Gap of a frustration-free condensate with 4 modes

N bosons with annihilators a, b, c, d have the Hamiltonian H/N, where H = B₁†B₁ + B₂†B₂ + 2B₃†B₃ + B₄†B₄ + 2B₅†B₅ + 2B₆†B₆ + 2B₇†B₇ and
B₁ = ac − ad
B₂ = ac − 2b²
B₃ = ad − 2b²
B₄ = bc − bd
B₅ = c² − cd
B₆ = c² − d²
B₇ = cd − d²
Bound the least nonzero level Δ as N → ∞.

All bounds are rounded outwards (lower ones down, upper ones up). The percentage width comes from the printed bounds.

H is a sum of positive terms hᵢⱼ, one for each pair of particles. On monomials in the creation operators it acts by differentiation, and is an integer matrix. It conserves n(b) + 2n(c) + 2n(d). Two particles: H = [[2,−1,−4], [−1,3,−8], [−2,−4,24]] on ac,ad,b²; H = [[1,−1], [−1,1]] on bc,bd; H = [[8,−2,−4], [−4,4,−4], [−4,−2,8]] on c²,cd,d²; and H = 0 on any other pair. So a pair term has norm at most 25.692.

Upper bounds. A condensate φ on which every B vanishes has zero energy. Move one boson to an eigenvector of the weighted sum of ∇B∇Bᵀ/|φ|². That state is an eigenstate of H/N up to an error of order 1/√N, so each nonzero eigenvalue x is at least Δ. A search for condensates with low x gave these examples. By amplitudes a:b:c:d,
1:0:0:0 has [[0,0,0,0], [0,0,0,0], [0,0,2,−1], [0,0,−1,3]], x²(x² − 5x + 5) = 0, so Δ ≤ (5 − √5)/2 ≤ 1.38197.
0:0:1:1 has [[3,0,0,0], [0,0,0,0], [0,0,12,−12], [0,0,−12,12]]/2, x²(2x − 3)(x − 12) = 0, so Δ ≤ 3/2.
32:4:1:1 has [[3,−48,32,64], [−48,768,−512,−1024], [32,−512,2076,−1052], [64,−1024,−1052,3100]]/1042, x²(542882x² − 3098387x + 4001876) = 0, so Δ ≤ 1.976.
2:1:1:1 has [[3,−12,2,4], [−12,48,−8,−16], [2,−8,21,−17], [4,−16,−17,25]]/7, x²(7x − 38)(7x − 59) = 0, so Δ ≤ 38/7.
1:1:2:2 has [[12,−24,2,4], [−24,48,−4,−8], [2,−4,51,−50], [4,−8,−50,52]]/10, x²(50x² − 815x + 3116) = 0, so Δ ≤ 6.125.

Lower bounds. H² sums products of pair terms that coincide (≥ 0), share one particle (T) or are disjoint (R ≥ 0). If T + tR ≥ κH for n particles and some fixed t, averaging over the n-subsets of N particles gives T + tR(n − 3)/(N − 3) ≥ κH(N − 2)/(n − 2). For large N the left side is at most H², so Δ ≥ κ/(n − 2). For n = 3, κ is the least generalized eigenvalue away from the zero mode. On the classes of connected states on which H acts:
a²c,a²d,ab²: H = [[4,−2,−4], [−2,6,−8], [−4,−8,24]], T = [[10,−10,0], [−10,20,−20], [0,−20,40]], κ² − 5κ + 5 = 0, κ = (5 − √5)/2
abc,abd,b³: H = [[3,−2,−12], [−2,4,−24], [−2,−4,72]], T = [[22,25,−564], [25,72,−1164], [−94,−194,3456]], 8κ² − 404κ + 959 = 0, κ = (101 − √8283)/4
ac²,acd,ad²,b²c,b²d: H = [[12,−3,−4,−4,0], [−6,9,−6,−8,−4], [−4,−3,14,0,−8], [−4,−4,0,26,−2], [0,−2,−8,−2,26]], T = [[80,−30,−30,−32,52], [−60,70,−72,−36,20], [−30,−36,122,56,−96], [−32,−18,56,108,−84], [52,10,−96,−84,132]], 1201κ⁴ − 27741κ³ + 203829κ² − 507024κ + 339016 = 0, κ = 1.054
bc²,bcd,bd²: H = [[10,−3,−4], [−6,6,−6], [−4,−3,10]], T = [[42,−18,−6], [−36,36,−36], [−6,−18,42]], (7κ − 24)(κ − 6) = 0, κ = 24/7
c³,c²d,cd²,d³: H = [[24,−4,−4,0], [−12,16,−8,−12], [−12,−8,16,−12], [0,−4,−4,24]], T = [[408,−96,−72,96], [−288,264,−96,−216], [−216,−96,264,−288], [96,−72,−96,408]], (κ − 12)(κ − 16)(κ − 21) = 0, κ = 12
So Δ ≥ 1.05.
For n = 4, t = 1, κ is the least generalized eigenvalue away from the zero mode. On the worst classes of connected states on which H acts:
a³c,a³d,a²b²: H = [[6,−3,−4], [−3,9,−8], [−6,−12,24]], T + R = [[30,−30,0], [−30,60,−40], [0,−60,80]], κ² − 10κ + 20 = 0, κ = 5 − √5
a²bc,a²bd,ab³: H = [[5,−3,−12], [−3,7,−24], [−4,−8,72]], T + R = [[54,40,−564], [40,164,−1224], [−188,−408,3576]], 13κ² − 719κ + 3628 = 0, κ = 5.616
a²c²,a²cd,a²d²,ab²c,ab²d,b⁴: H = [[16,−4,−4,−4,0,0], [−8,14,−8,−8,−4,0], [−4,−4,20,0,−8,0], [−8,−8,0,28,−3,−24], [0,−4,−16,−3,29,−48], [0,0,0,−2,−4,144]], T + R = [[196,−78,−56,−48,60,96], [−156,198,−188,−80,12,384], [−56,−94,320,72,−164,384], [−96,−80,144,304,−50,−3408], [120,12,−328,−50,524,−6960], [16,32,64,−284,−580,17280]], κ = 3.638
abc²,abcd,abd²,b³c,b³d: H = [[14,−4,−4,−12,0], [−8,11,−8,−24,−12], [−4,−4,16,0,−24], [−4,−4,0,75,−3], [0,−2,−8,−3,75]], T + R = [[174,−29,−32,−684,180], [−58,214,−74,−1296,−480], [−32,−37,320,216,−1500], [−228,−216,72,3924,−396], [60,−80,−500,−396,3996]], κ = 7.855
ac³,ac²d,acd²,ad³,b²c²,b²cd,b²d²: H = [[30,−5,−4,0,−4,0,0], [−15,23,−10,−12,−8,−4,0], [−12,−10,24,−15,0,−8,−4], [0,−4,−5,33,0,0,−8], [−6,−4,0,0,36,−4,−4], [0,−4,−8,0,−8,32,−8], [0,0,−2,−12,−4,−4,36]], T + R = [[744,−188,−110,120,−128,68,32], [−564,580,−276,−354,−168,−12,200], [−330,−276,622,−624,208,−180,40], [120,−118,−208,918,64,88,−320], [−192,−84,104,96,688,−220,−200], [204,−12,−180,264,−440,512,−440], [48,100,20,−480,−200,−220,736]], κ = 2.745
So Δ ≥ 1.37.

Lower bounds on Δ as n grows. Knabe's version uses only the n-particle gap ε and the pair term's norm, and the other columns are κ/(n − 2):
n | largest matrix | gap ε of H ≥ | Knabe (ε − 25.692)/(n − 2) | t = 0 | t = 1 | t = 100 | seconds
3 | 5 | 5.32 | none | 1.05 | 1.05 | 1.05 | 0.04
4 | 7 | 8.623 | none | 1.25 | 1.3723 | 1.3737 | 0.06
5 | 9 | 11.9 | none | 1.332 | 1.38196 | 1.38196 | 0.07
7 | 15 | 18.41 | none | 1.38196 | 1.38196 | 1.38196 | 0.1
10 | 26 | 26.42 | 0.091 | 1.38196 | 1.38196 | 1.38196 | 0.2
15 | 51 | 36.55 | 0.835 | 1.38196 | 1.38196 | 1.38196 | 0.4
25 | 126 | 52.4 | 1.16 | 1.38196 | 1.38196 | 1.38196 | 2

So 1.38196 ≤ Δ ≤ 1.38197, a width of under 0.001% of the upper bound. A worst state (uncertified) at n = 25, t = 100 has mean composition 95:3:2:<1%, against 100:0:0:0% for the best condensate above.